Certified correlations of a spin-(½, 1) Heisenberg strip with two sites, one hexagon and two heptagons per cell

Each cell n ∈ ℤ has spins aₙ and bₙ of lengths ½ and 1 (ħ = 1), and

H = Σₙ [aₙ·bₙ₊₁ + bₙ·aₙ₊₂ + 0.75 aₙ·aₙ₊₂].

Bound the mean of O = aₙ·aₙ₊₁, averaged over n, in every ground state, and then other correlations.

Bounds are rounded outwards (lower ones down, upper ones up). Widths come from the printed bounds.

The spectrum of O runs from −0.75 to 0.25. A matrix-product state of bond dimension χ = 48 has energy at most U = −1.517 per cell. A ground state of H is a trial state for H + tΣₙO, so if that operator's energy is at least L(t), then t⟨O⟩ ≥ L(t) − U.

For t = 2, that operator is the sum of the translates of

K = 0.15 a₂·b₃ + 0.85 a₃·b₄ + 0.85 b₁·a₃ + 0.15 b₂·a₄ + 0.75 a₂·a₄ + a₂·a₃ + a₃·a₄.

The lowest sectors of K begin at −1.9621 for total spin ½, −1.959 for 3/2 and −1.929 for 5/2. So ⟨O⟩ ≥ (−1.963 + 1.517)/2 ≥ −0.223.

For t = −2, take

K = 0.25 a₂·b₃ + 0.75 a₃·b₄ + 0.75 b₁·a₃ + 0.25 b₂·a₄ + 0.75 a₂·a₄ − a₂·a₃ − a₃·a₄.

The lowest sectors of K begin at −1.871 for total spin ½, −1.9292 for 3/2 and −1.916 for 5/2. So ⟨O⟩ ≤ (−1.930 + 1.517)/(−2) ≤ 0.207.

Averaged over translations, any state's density matrix on the consecutive sites a₁, b₁, a₂, b₂, a₃, b₃, a₄, b₄, a₅ (written a₁…a₅) has equal marginals on its first and last seven spins. Minimizing the energy over all such matrices, at round values of t picked with hindsight from the optimization below, gives:

t | L(t) | ⟨O⟩
−2 | −1.726 | ≤ 0.105
−1 | −1.559 | ≤ 0.042
−0.5 | −1.550 | ≤ 0.066
1 | −1.681 | ≥ −0.164
2 | −1.839 | ≥ −0.161
5 | −2.632 | ≥ −0.223

With t optimized for each side, and shown rounded, the interval closes as follows. Each row rests on separate certificates, which are not printed. Widths are fractions of the operator's spectral range.

best cluster tried of each length, by L(0) | L(0) | best t (lower, upper) | ⟨O⟩ | width | time
a₁…a₃ | −2.059 | 5.047, −5.6 | −0.340 to 0.224 | 56% | 0.07 s
a₁…b₃ | −2.051 | 4.56, −5.9 | −0.295 to 0.221 | 52% | 0.1 s
b₁…b₄ | −1.732 | 2.68, −1.63 | −0.197 to 0.118 | 32% | 0.2 s
a₁…b₄ | −1.596 | 1.679, −0.878 | −0.164 to 0.044 | 21% | 0.6 s
a₁…a₅ | −1.579 | 1.48, −0.82 | −0.158 to 0.029 | 19% | 3 s

Without any U, a₁…a₅ allows −0.468 to 0.25; with U = −1.093 (χ = 1), −0.307 to 0.25; with U = −1.225 (χ = 2), −0.273 to 0.236; with U = −1.421 (χ = 4), −0.207 to 0.137; with U = −1.503 (χ = 8), −0.167 to 0.046.

The same method bounds other means. The last two columns, from the density matrix that gives L(0) and from the trial state, are uncertified.

operator | spectral range | proved on a₁…a₅ | width | at L(0) | trial state
aₙ·bₙ₊₁ | 1.5 | −0.893 to −0.517 | 25% | −0.734 | −0.714
aₙ·aₙ₊₂ | 1 | −0.268 to −0.022 | 25% | −0.148 | −0.120
aₙ·bₙ | 1.5 | −0.027 to 0.364 | 26% | 0.239 | 0.193
aₙ·aₙ₊₁ | 1 | −0.158 to 0.029 | 19% | −0.074 | −0.070
bₙ·bₙ₊₁ | 3 | −0.778 to 0.279 | 35% | −0.501 | −0.425
bₙ·bₙ₊₂ | 3 | −1.165 to 0.152 | 44% | −0.774 | −0.482
aₙ·bₙ₊₂ | 1.5 | −0.282 to 0.373 | 44% | 0.130 | 0.147
aₙ·aₙ₊₃ | 1 | −0.014 to 0.25 | 26% | 0.238 | 0.184
bₙ·bₙ₊₃ | 3 | 0.603 to 1 | 13% | 0.966 | 0.864

These averages over n have consequences. The spins aₙ and bₙ₊₁ are entangled for at least some n, as −0.517 < −0.5, the limit for separable states. The signs of ⟨aₙ·bₙ⟩, ⟨aₙ·aₙ₊₁⟩, ⟨bₙ·bₙ₊₁⟩, ⟨bₙ·bₙ₊₂⟩, ⟨aₙ·bₙ₊₂⟩ and ⟨aₙ·aₙ₊₃⟩ stay open.